Proving Temple's hypothesis for ¹Σ⁺, ³Σ⁺ and ³Π in BH₃⁶⁺ (line with spacings R, 2R and R, R = 1.25 bohr)

Two electrons move in the continuum around fixed nuclei: B, H(1), H(2) and H(3) lie on a line in that order, with spacings R, 2R and R, where R = 1.25. In atomic units Ĥ = h₁ + h₂ + 1/r₁₂, with h = −∇²/2 − 5/r_B − 1/r_H(1) − 1/r_H(2) − 1/r_H(3). Energies omit the nuclear repulsion, 1/1.25 + 5/1.25 + 1/2.5 + 1/3.75 + 5/3.75 + 5/5 = 7.8. The point group is C∞v, of whose rotations about the z axis only multiples of 45° are used to sort the states. In each of the sectors ¹Σ⁺ (totally symmetric), ³Σ⁺ and ³Π (transforming like x), the levels are E₀ ≤ E₁ ≤ …, with each multiplet counted once. How much repulsion must a bound on E₁ keep for Temple's inequality to bound E₀?

Bounds are rounded outwards (lower ones and ρ down, upper ones up). Gaps and widths come from the printed numbers, and the gaps are rounded up.

For a normalized ψ of K symmetrized correlated Gaussians, λ = ⟨Ĥ⟩ is an upper bound and r = (Ĥ − λ)ψ is the residual. If λ < ρ ≤ E₁, then (Ĥ − E₀)(Ĥ − ρ) ≥ 0, which gives Temple's E₀ ≥ λ − ‖r‖²/(ρ − λ). Even with half its kinetic energy, h is certified to stay above −30. So with T the electrons' kinetic energy and any s > 0, Ĥ + c ≥ (T + s)/2 for c = 60 + s/2. Dividing the product by Ĥ + c discounts the residual's short wavelengths, and gives the weighted bound E₀ ≥ λ − μ(ρ + c)/(ρ − λ) for a certified μ ≥ 2⟨r|(T + s)⁻¹|r⟩. Both norms are rounded up far enough to cover the rounding of λ.

The states of h below −1.84 are counted by the eigenvalues above 1 of its Birman–Schwinger kernel. Expanding that in 1540 Sturmians, with a bound on the rest, shows that eigenvalue number 19 is at most 0.975, so there are only 18: 8×σ + 4×π + δ. Gaussian orbitals |i⟩ approximate those, and 6×σ + 3×π + δ more, marked °, allow for correlation. Bounds on their residuals prove h ≥ Σ eᵢ|i⟩⟨i| − 1.84(1 − P), where P projects on all 32. These are the main ones used below, with their radius about the centre of charge, their mean inverse distance from each kind of centre (which shows where they sit) and their e:

orbital | √⟨r²⟩ | ⟨1/r_B⟩ | ⟨1/r_H(1)⟩ | ⟨1/r_H(2)⟩ | ⟨1/r_H(3)⟩ | e
1σ | 1.29 | 5.00 | 0.80 | 0.27 | 0.20 | −13.773
2σ | 0.998 | 1.20 | 1.48 | 0.34 | 0.24 | −4.968
1π | 1.56 | 1.28 | 0.73 | 0.27 | 0.20 | −4.300
3σ | 2.05 | 1.29 | 0.54 | 0.23 | 0.18 | −4.066
4σ | 2.1 | 0.53 | 0.71 | 0.82 | 0.49 | −3.083
2π | 1.9 | 0.63 | 0.69 | 0.35 | 0.25 | −2.583
6σ | 2.4 | 0.57 | 0.64 | 0.37 | 0.32 | −2.452
3π | 2.8 | 0.60 | 0.45 | 0.23 | 0.18 | −2.194
7σ | 3.4 | 0.60 | 0.35 | 0.19 | 0.15 | −2.060
4π | 2.9 | 0.36 | 0.40 | 0.51 | 0.40 | −1.903
9σ° | 1.9 | 1.02 | 0.92 | 0.38 | 0.26 | −1.491
5π° | 2.4 | 0.95 | 0.55 | 0.25 | 0.20 | −1.038
10σ° | 2.0 | 0.90 | 1.73 | 0.33 | 0.24 | −0.988
11σ° | 2.5 | 1.00 | 1.07 | 0.25 | 0.19 | −0.681
6π° | 1.7 | 1.42 | 0.82 | 0.28 | 0.21 | −0.441
14σ° | 1.4 | 7.61 | 0.77 | 0.26 | 0.20 | 8.976

Without repulsion a configuration has its bare energy, the sum of its e. A state with an electron outside P is only known to lie above −13.773 − 1.84 = −15.613, a ceiling on every bound from these orbitals. Bazley's projection restores part of the repulsion: by Cauchy–Schwarz, 1/r₁₂ is at least the operator that is (Q r₁₂ Q)⁻¹ on a set Q of configurations and 0 elsewhere, so that replacement lowers every level. A bound is set either by an eigenvalue of the matrix inside Q or by something left outside. Q starts from the lowest two configurations. Each later step adds the lowest one outside if that holds the bound down, and otherwise the one that gains most at that step. The first few give a certificate: with their bare energies D on a diagonal and a rounded matrix M ≥ Q r₁₂ Q, completing squares in D + M⁻¹ − x leaves as many negative ones as there are eigenvalues below x. That is done with the exact M⁻¹ and shown rounded, without terms under 0.0005, and rounding M and x can leave it a little below the table's row for the same configurations. The conclusions use each table's last row, and not these short certificates. Each table also shows how far below λ the two bounds on E₀ fall with that ρ, rounded up.

¹Σ⁺ has 14·15/2 (σ⊗σ) + 7·8/2 (π⊗π) + 2·3/2 (δ⊗δ) = 136 configurations. With K = 128 (20 s), λ = −24.5705859, ‖r‖² = 2.91, s = 20, c = 70 and μ = 1.60×10⁻⁶.

added to Q | its bare energy | ρ set by | ρ | ρ − λ | Temple gap | weighted gap
nothing |  | 1σ 2σ | −18.741 | 5.8295859 | 0.500 | 0.0000141
(1σ)² | −13.773 − 13.773 = −27.546 | 1σ 2σ | −18.741 | 5.8295859 | 0.500 | 0.0000141
1σ 2σ | −13.773 − 4.968 = −18.741 | 1σ 3σ | −17.839 | 6.7315859 | 0.433 | 0.0000124
1σ 3σ | −13.773 − 4.066 = −17.839 | Q's matrix | −17.831 | 6.7395859 | 0.432 | 0.0000124
1σ 4σ | −13.773 − 3.083 = −16.856 | Q's matrix | −17.814 | 6.7565859 | 0.431 | 0.0000124
1σ 9σ° | −13.773 − 1.491 = −15.264 | Q's matrix | −17.798 | 6.7725859 | 0.430 | 0.0000124
1σ 6σ | −13.773 − 2.452 = −16.225 | Q's matrix | −17.778 | 6.7925859 | 0.429 | 0.0000124
all 136 |  | Q's matrix | −17.676 | 6.8945859 | 0.423 | 0.0000122

Dropping the repulsion already gives ρ > λ. For the first three, with x = −17.832:

rows of M | rows of M⁻¹, to four decimals | diagonal of D + M⁻¹ − x
0.438  −0.079  −0.102 | 2.3574  0.1503  0.2024 | −7.3566
−0.079  1.118  0.090 | 0.1503  0.9099  −0.0594 | 0.0009
−0.102  0.090  1.121 | 0.2024  −0.0594  0.9152 | 0.9082

The quadratic form is about −7.357(v₁ − 0.020v₂ − 0.028v₃)² + 0.914(v₃ − 0.060v₂)² + 0.0006v₂². Outside Q nothing is below 1σ 4σ at −16.856, so E₁ ≥ −17.832, against the table's −17.831.

³Σ⁺ has 14·13/2 (σ⊗σ) + 7·6/2 (π⊗π) + 2·1/2 (δ⊗δ) = 113 configurations. With K = 256 (64 s), λ = −17.766418, ‖r‖² = 2.66, s = 20, c = 70 and μ = 6.40×10⁻⁶.

added to Q | its bare energy | ρ set by | ρ | ρ − λ | Temple gap | weighted gap
nothing |  | 1σ 3σ | −17.839 | −0.072582 | no bound | no bound
1σ 2σ | −13.773 − 4.968 = −18.741 | 1σ 3σ | −17.839 | −0.072582 | no bound | no bound
1σ 3σ | −13.773 − 4.066 = −17.839 | Q's matrix | −16.965 | 0.801418 | 3.32 | 0.000424
1σ 7σ | −13.773 − 2.060 = −15.833 | Q's matrix | −16.940 | 0.826418 | 3.22 | 0.000411
1σ 11σ° | −13.773 − 0.681 = −14.454 | Q's matrix | −16.917 | 0.849418 | 3.14 | 0.000400
1σ 10σ° | −13.773 − 0.988 = −14.761 | Q's matrix | −16.907 | 0.859418 | 3.10 | 0.000396
1σ 14σ° | −13.773 + 8.976 = −4.797 | Q's matrix | −16.897 | 0.869418 | 3.06 | 0.000391
all 113 |  | Q's matrix | −16.860 | 0.906418 | 2.94 | 0.000376

In this order it takes two configurations to lift ρ above λ. For the first three, with x = −16.941:

rows of M | rows of M⁻¹, to four decimals | diagonal of D + M⁻¹ − x
1.156  −0.074  −0.022 | 0.8692  0.0602  0.0160 | −0.9308
−0.074  1.153  −0.320 | 0.0602  0.9047  0.1209 | 0.0067
−0.022  −0.320  2.405 | 0.0160  0.1209  0.4320 | 1.5400

The quadratic form is about 1.540(v₃ + 0.010v₁ + 0.079v₂)² − 0.931(v₁ − 0.063v₂)² + 0.0010v₂². Outside Q nothing is below 1σ 4σ at −16.856, so E₁ ≥ −16.941, against the table's −16.940.

³Π has 14·7 (σ⊗π) + 7·2 (π⊗δ) = 112 configurations. With K = 128 (31 s), λ = −16.98803, ‖r‖² = 3.02, s = 20, c = 70 and μ = 3.39×10⁻⁵. This ψ also reaches ³Φ, which Bazley's bound puts above −15.613.

added to Q | its bare energy | ρ set by | ρ | ρ − λ | Temple gap | weighted gap
nothing |  | 1σ 2π | −16.356 | 0.63203 | 4.78 | 0.00288
1σ 1π | −13.773 − 4.300 = −18.073 | 1σ 2π | −16.356 | 0.63203 | 4.78 | 0.00288
1σ 2π | −13.773 − 2.583 = −16.356 | 1σ 3π | −15.967 | 1.02103 | 2.96 | 0.00180
1σ 3π | −13.773 − 2.194 = −15.967 | Q's matrix | −15.844 | 1.14403 | 2.64 | 0.00161
1σ 5π° | −13.773 − 1.038 = −14.811 | Q's matrix | −15.834 | 1.15403 | 2.62 | 0.00160
1σ 6π° | −13.773 − 0.441 = −14.214 | Q's matrix | −15.824 | 1.16403 | 2.60 | 0.00158
1σ 4π | −13.773 − 1.903 = −15.676 | Q's matrix | −15.812 | 1.17603 | 2.57 | 0.00157
all 112 |  | Q's matrix | −15.802 | 1.18603 | 2.55 | 0.00155

Dropping the repulsion already gives ρ > λ. For the first three, with x = −15.845:

rows of M | rows of M⁻¹, to four decimals | diagonal of D + M⁻¹ − x
1.051  −0.194  −0.254 | 0.9927  0.0844  0.1062 | −1.2353
−0.194  2.011  0.216 | 0.0844  0.5097  −0.0403 | −0.0013
−0.254  0.216  2.203 | 0.1062  −0.0403  0.4701 | 0.3481

The quadratic form is about −1.235(v₁ − 0.068v₂ − 0.086v₃)² + 0.357(v₃ − 0.092v₂)² + 0.0014v₂². Outside Q nothing is below 1σ 4π at −15.676, so E₁ ≥ −15.845, against the table's −15.844.

Below, E₀ is enclosed by λ and the smallest gap. Separate Ritz calculations bound E₁ from above. The width of E₀'s enclosure is given relative to the ionization energy (the ion's ground energy, from a separate trial function, less this level's upper bound: −13.769 + 24.570 = 10.801 for ¹Σ⁺, −13.769 + 17.766 = 3.997 for ³Σ⁺, −13.769 + 16.988 = 3.219 for ³Π).

sector | leading configurations of E₀ → E₁ (uncertified) | E₀ | width | E₁ | E₁ − E₀
¹Σ⁺ | (1σ)² (98%) → 1σ 2σ (95%) | [−24.5705981, −24.5705859] | 0.00011% | [−17.676, −17.644] | [6.894, 6.927]
³Σ⁺ | 1σ 2σ (97%) → 1σ 3σ (96%) | [−17.766794, −17.766418] | 0.0094% | [−16.86, −16.847] | [0.906, 0.920]
³Π | 1σ 1π (96%) → 1σ 2π (90%) | [−16.98958, −16.98803] | 0.048% | [−15.802, −15.778] | [1.186, 1.212]

The second Ritz value of ψ's Gaussians, −17.531 in ¹Σ⁺, −16.845 in ³Σ⁺ and −15.767 in ³Π, is above E₁ and would be a false ρ. The lowest triplet is ³Σ⁺, as the same methods give ³Π ≥ −16.98958 and at least −15.613 in every other sector.